12 repelling beads joined by 24 springs into a circulant graph

Classical beads a to l move in three dimensions. Each of the springs ab, ad, ah, al, bc, be, bk, cd, ch, cj, de, dg, ef, el, fg, fi, fk, gh, gj, hi, ij, il, jk, kl has the energy r²/2, and each of the 66 pairs of beads adds −ln r, r being their distance. Springs can cross. Enclose the lowest energy E₀.

Bounds are rounded outwards (lower ones down, upper ones up), the best c down, and energies in other dimensions up. Unless stated otherwise, gaps come from the printed bounds, and shares of the gap are rounded so that they add up.

For any w > 0, −ln r ≥ m(w) − wr²/2 with m = (1 + ln w)/2, and equality at w = 1/r². Giving each pair a weight w leaves Σ m(w) plus a quadratic form in the positions, with the matrix Ω = L − L(w), where L is the springs' graph Laplacian and L(w) that of the weights. So Ω ⪰ 0 proves E₀ ≥ Σ m(w).

Equal weights. The degrees are 4, 4, 4, 4, 4, 4, 4, 4, 4, 4, 4, 4, and det(λ − L) = λ(λ − 3)²(λ − 4)²(λ − 5)²(λ − 8)(λ² − 8λ + 13)². Its lowest nonzero root, 2.2679, must cover the eigenvalue 12w of L(w), so w = 0.1889 (rounded down) and E₀ ≥ −22.00.

Paths. There are 24, 30, 12 pairs at graph distances D = 1, 2, 3. Try w = c/D². By Cauchy–Schwarz a pair's r² is at most D times the sum of r² along a shortest path, so it loads each spring there by c/D, shared equally among such paths. The loads, divided by c, are
ah al bc bk cj de dg ef fg hi il jk: 1 + (8/3)/2 + (5/3)/3 = 2.8889
ab ad be cd ch el fi fk gh gj ij kl: 1 + (7/3)/2 + (4/3)/3 = 2.6111
Loads up to 1 keep Ω ⪰ 0, so c ≈ 0.3462. The unrounded c gives m ≈ −0.0304, −0.7236, −1.1290 and E₀ ≥ −35.99. Testing Ω directly allows c = 0.5422, for −21.18.

Free weights. E is convex in the Gram matrix of the beads, so its minimum in 11 dimensions is easy to find, and its unrounded distances give the best w, here rounded down.
pairs | D | r | w | m | r in 3D
ab ad be cd ch el fi fk gh gj ij kl | 1 | 1.517 | 0.434 | 0.0826 | 1.13–1.79
ah al bc bk cj de dg ef fg hi il jk | 1 | 1.789 | 0.312 | −0.0824 | 1.83–2.01
ac ae bd bl cg dh ek fj fl gi hj ik | 2 | 1.863 | 0.288 | −0.1224 | 1.57–2.17
ag ak bf bh ce ci dj dl ei fh gk jl | 2 | 2.583 | 0.149 | −0.4519 | 2.52–2.77
ai bj ck df eg hl | 2 | 2.529 | 0.156 | −0.4289 | 2.58–2.85
af aj bg bi cf cl di dk eh ej gl hk | 3 | 2.800 | 0.127 | −0.5318 | 2.75–3.03
Ω has the diagonal 1.224, 1.224, 1.224, 1.224, 1.224, 1.224, 1.224, 1.224, 1.224, 1.224, 1.224, 1.224, and exact elimination finds only the positive pivots 1.22, 0.962, 0.836, 0.753, 0.405, 0.729, 0.02, 0.135, 0.08, 0.02, 0.01. So E₀ ≥ −15.85. Weights of 14 digits (<0.01 s) give −15.76, and with the best of 150 descents in 3D,
−15.76 ≤ E₀ ≤ −14.53.

Relative to the spring energy, which the virial theorem fixes at 33, the gap is 23% with equal weights, 65% with paths, 20% with the best c and 3.7% with free weights. The relaxed optimum spans 4 dimensions (numerically), with Σx² = 9.60, 9.60, 3.75, 3.75 along its principal axes. The trial has Σx² = 10.7, 10.7, 5.72. Of the gap, from unrounded values, 5.2% is the quadratic form Ω, and the tangents lose 94.8%, led by the rows of ab (57.3%), ac (25.0%) and ah (5.3%). The best energies found in 1D (4.47) and in 2D (−11.25) obey the same bound.